Eight particles with a power-law potential: the lowest level of each permutation symmetry

Eight particles of equal mass move in the three-dimensional continuum at zero total momentum, with H = Σpᵢ²/2m + Σv(rᵢⱼ) over 28 pairs and v(r) = r⁶. Units are ħ = m = 1. Functions of their positions are sorted by Young diagrams, from the symmetric [8] to the antisymmetric [1,1,1,1,1,1,1,1]. Bound the bottom E of the spectrum for each diagram with at most four rows. Which orderings follow?

Bounds and ranges are rounded outwards (lower ends down, upper ends up). Gaps come from the printed numbers.

Pairs. At zero total momentum H is the sum over pairs of ap² + v with a = 2/8 (Hall–Post), so an even pair is above that operator's lowest even level, and an odd pair above its lowest odd one. These are at least 1.533 and 2.993. On average, even pairs outnumber odd ones by the diagram's content, Σ(column − row).
Stars. H is also half the sum, over each choice of a central particle, of the others moving independently around it in ap² + v with a = 1/7 (Lévy-Leblond). They must fill its levels as if each column of the diagram were one kind of fermion. Let Fₙ be the sum of the lowest n states; labels such as 1p count the levels within a partial wave. A column of length n then contributes [(8 − n)Fₙ + nFₙ₋₁]/2. The lowest states are at or above 1.008 (1s) and 1.967 (1p ×3).
diagram | content | even, odd pairs | pairs: E ≥
[8] | 28 | 28, 0 | 42.92
[7,1] | 20 | 24, 4 | 48.76
[6,2] | 14 | 21, 7 | 53.14
[6,1,1] | 12 | 20, 8 | 54.60
[5,3] | 10 | 19, 9 | 56.06
[5,2,1] | 7 | 17.5, 10.5 | 58.25
[5,1,1,1] | 4 | 16, 12 | 60.44
[4,4] | 8 | 18, 10 | 57.52
[4,3,1] | 4 | 16, 12 | 60.44
[4,2,2] | 2 | 15, 13 | 61.90
[4,2,1,1] | 0 | 14, 14 | 63.36
[3,3,2] | 0 | 14, 14 | 63.36
[3,3,1,1] | −2 | 13, 15 | 64.82
[3,2,2,1] | −4 | 12, 16 | 66.28
[2,2,2,2] | −8 | 10, 18 | 69.20
Stars beat pairs for none of these; for [2,2,2,2] they give 4 F₄ + 4 F₃ ≥ 47.40.

Upper bounds come from one determinant for each column, a product that has exactly that symmetry because the columns fill nested sets of oscillator orbitals, the lowest being exp(−r²/2s), filled in the order x, y, z, xx, xy, xz, yy, …. With Q quanta, their internal kinetic energy is (Q + 10.5)/2s, and their potential energy is a sum of Talmi integrals Iₖ, the means of v in the densities r²ᵏ exp(−r²/2s). As v is convex in r², any tangent α + λr² lies below it, and that solvable problem bounds E from the same side (envelope theory). The gap to the best lower bound is relative to the trial state's kinetic energy.
diagram | Q | ⟨V⟩ | s | E ≤ | envelope: E ≥ | gap
[8] | 0 | 28I₀ | 0.156 | 44.82 | 31.91 | 5.6%
[7,1] | 1 | 24I₀ + 4I₁ | 0.15 | 51.10 | 36.57 | 6.1%
[6,2] | 2 | (83/4)I₀ + (13/2)I₁ + (3/4)I₂ | 0.145 | 57.58 | 41.45 | 10%
[6,1,1] | 2 | 20I₀ + 8I₁ | 0.146 | 57.19 | 41.45 | 6.1%
[5,3] | 3 | (73/4)I₀ + (15/2)I₁ + (9/4)I₂ | 0.14 | 64.24 | 46.52 | 17%
[5,2,1] | 3 | 17I₀ + 10I₁ + I₂ | 0.141 | 63.65 | 46.52 | 11%
[5,1,1,1] | 3 | 16I₀ + 12I₁ | 0.142 | 63.17 | 46.52 | 5.7%
[4,4] | 4 | (33/2)I₀ + 7I₁ + (9/2)I₂ | 0.136 | 71.06 | 51.78 | 25%
[4,3,1] | 4 | (59/4)I₀ + (21/2)I₁ + (11/4)I₂ | 0.137 | 70.31 | 51.78 | 19%
[4,2,2] | 4 | 14I₀ + 12I₁ + 2I₂ | 0.138 | 69.98 | 51.78 | 15%
[4,2,1,1] | 4 | (53/4)I₀ + (27/2)I₁ + (5/4)I₂ | 0.139 | 69.65 | 51.78 | 12%
[3,3,2] | 5 | 12I₀ + 12I₁ + 4I₂ | 0.135 | 76.63 | 57.23 | 23%
[3,3,1,1] | 5 | (45/4)I₀ + (27/2)I₁ + (13/4)I₂ | 0.135 | 76.32 | 57.23 | 20%
[3,2,2,1] | 5 | (21/2)I₀ + 15I₁ + (5/2)I₂ | 0.136 | 76.01 | 57.23 | 17%
[2,2,2,2] | 6 | (31/4)I₀ + (33/2)I₁ + (15/4)I₂ | 0.134 | 82.29 | 62.86 | 21%

What follows. The bounds order 57 of the 105 pairs of diagrams, through chains of these steps: [8] is below [7,1]; [7,1] is below [6,2], [6,1,1] and [5,3]; [6,2] is below [5,2,1], [5,1,1,1], [4,3,1] and [4,2,2]; [6,1,1] is below [5,2,1], [5,1,1,1], [4,4], [4,3,1] and [4,2,2]; [5,3] and [5,2,1] are below [3,3,1,1], [3,2,2,1] and [2,2,2,2]; [5,1,1,1] is below [4,2,1,1], [3,3,2], [3,3,1,1], [3,2,2,1] and [2,2,2,2]. Among them are [6,1,1] < [4,4] and [5,1,1,1] < [3,3,2], where neither diagram comes from the other by moving boxes downwards. The step from [8] to [7,1] costs between 3.9 and 8.2.